The spectral gap from a supersymmetric partner

(a) On the line let W = x³ − 3x²/2 + x/4 and H₋ = −d²/dx² + W² − W′. Bound the gap Δ above its ground state.
(b) As in (a), with W = x³ − 3x² + x/4.

Bounds are rounded outwards (lower ones down, upper ones up). Percentages come from the rounded numbers as printed.

(a) With Q = d/dx + W, H₋ = Q†Q annihilates the normalizable exp(−∫W). QQ† has the same spectrum without that zero, so Δ is the lowest level of H = QQ† = −d²/dx² + V, with V = W² + W′. Here V = x⁶ − 3x⁵ + 11x⁴/4 − 3x³/4 + 49x²/16 − 3x + 1/4.

The Bakry–Émery bound Δ ≥ inf 2W′ says nothing, as 2W′ = 6x² − 6x + 1/2 gets down to about −1.0.

For real w(x), integrating ‖ψ′ + wψ‖² by parts gives H = A†A + U, with A = d/dx + w and U = V + w′ − w². As A†A ≥ 0, Δ ≥ inf U, and a number lies under U if the difference can be written with no negative term.

With w = ax, U = x⁶ − 3x⁵ + 11x⁴/4 − 3x³/4 + (49/16 − a²)x² − 3x + a + 1/4, and inf U is largest near a = 0.998. For w = x,
  w′ = 1 and w² = x²
  U = x⁶ − 3x⁵ + 11x⁴/4 − 3x³/4 + 33x²/16 − 3x + 5/4
  U − 1/8 = 2(x − 3/4)² + x²(x² − 3x/2 + 1/4)² ≥ 0
so Δ ≥ 1/8 = 0.125.

With w = bx + a, U = x⁶ − 3x⁵ + 11x⁴/4 − 3x³/4 + (49/16 − b²)x² − (2ab + 3)x − a² + b + 1/4, and inf U is largest near a = −0.866 and b = 1.73. For w = 43x/25 − 43/50,
  w′ = 43/25 and w² = 1849x²/625 − 1849x/625 + 1849/2500
  U = x⁶ − 3x⁵ + 11x⁴/4 − 3x³/4 + 1041x²/10000 − 26x/625 + 769/625
  U − 61/50 = (26/625)(x − 1/2)² + x²(x² − 3x/2 + 1/4)² ≥ 0
so Δ ≥ 61/50 = 1.22.

No orthogonality is needed for an upper bound on the partner. Take ψ = φ = e^(−(x − 1/2)²), so that ψ′/φ = 1 − 2x. Averaging over the normalized φ², x is Gaussian with mean 1/2 and variance 1/4, so ⟨x⟩ = 1/2, ⟨x²⟩ = 1/2, ⟨x³⟩ = 1/2, ⟨x⁴⟩ = 5/8, ⟨x⁵⟩ = 13/16 and ⟨x⁶⟩ = 19/16. Then
  kinetic = ⟨4x² − 4x + 1⟩ = 2 − 2 + 1 = 1
  potential = ⟨x⁶ − 3x⁵ + 11x⁴/4 − 3x³/4 + 49x²/16 − 3x + 1/4⟩ = 19/16 − 39/16 + 55/32 − 3/8 + 49/32 − 3/2 + 1/4 = 3/8
and Δ ≤ 1 + 3/8 = 11/8 = 1.375.

So 1.220 ≤ Δ ≤ 1.375, a gap of 11% of Δ itself. Numerically (uncertified) Δ ≈ 1.3530. On the same scale the lower bounds 0.125 and 1.220 miss it by 91% and 9.8%, and the upper by 1.6%.

(b) Here V = x⁶ − 6x⁵ + 19x⁴/2 − 3x³/2 + 49x²/16 − 6x + 1/4.

The Bakry–Émery bound Δ ≥ inf 2W′ says nothing, as 2W′ = 6x² − 12x + 1/2 gets down to about −5.5.

With w = kx³ + bx + a, U = (1 − k²)x⁶ − 6x⁵ + (19/2 − 2bk)x⁴ − (2ak + 3/2)x³ + (−b² + 3k + 49/16)x² − (2ab + 6)x − a² + b + 1/4, and inf U is largest near a = −1.31, b = 2.61 and k = −0.163. For w = −x³/5 + 27x/10 − 13/10,
  w′ = 27/10 − 3x²/5 and w² = x⁶/25 − 27x⁴/25 + 13x³/25 + 729x²/100 − 351x/50 + 169/100
  U = 24x⁶/25 − 6x⁵ + 529x⁴/50 − 101x³/50 − 1931x²/400 + 51x/50 + 63/50
  U − 1/2 = (x − 3/4)²[(24/25)(x² − 19x/8 − 7/6)² + (1/40)(x + 1/2)² + 1111/36480] + (567/12160)(x + 11/36)² ≥ 0
so Δ ≥ 1/2 = 0.5.

Take ψ = φ = e^(−3(x − 1/2)²/2), so that ψ′/φ = 3/2 − 3x. Averaging over the normalized φ², x is Gaussian with mean 1/2 and variance 1/6, so ⟨x⟩ = 1/2, ⟨x²⟩ = 5/12, ⟨x³⟩ = 3/8, ⟨x⁴⟩ = 19/48, ⟨x⁵⟩ = 43/96 and ⟨x⁶⟩ = 319/576. Then
  kinetic = ⟨9x² − 9x + 9/4⟩ = 15/4 − 9/2 + 9/4 = 3/2
  potential = ⟨x⁶ − 6x⁵ + 19x⁴/2 − 3x³/2 + 49x²/16 − 6x + 1/4⟩ = 319/576 − 43/16 + 361/96 − 9/16 + 245/192 − 3 + 1/4 = −59/144
and Δ ≤ 3/2 − 59/144 = 157/144 < 1.091.

So 0.500 ≤ Δ ≤ 1.091, a gap of 55% of Δ itself. Numerically (uncertified) Δ ≈ 1.0777. On the same scale the lower bound misses it by 54%, and the upper by 1.2%.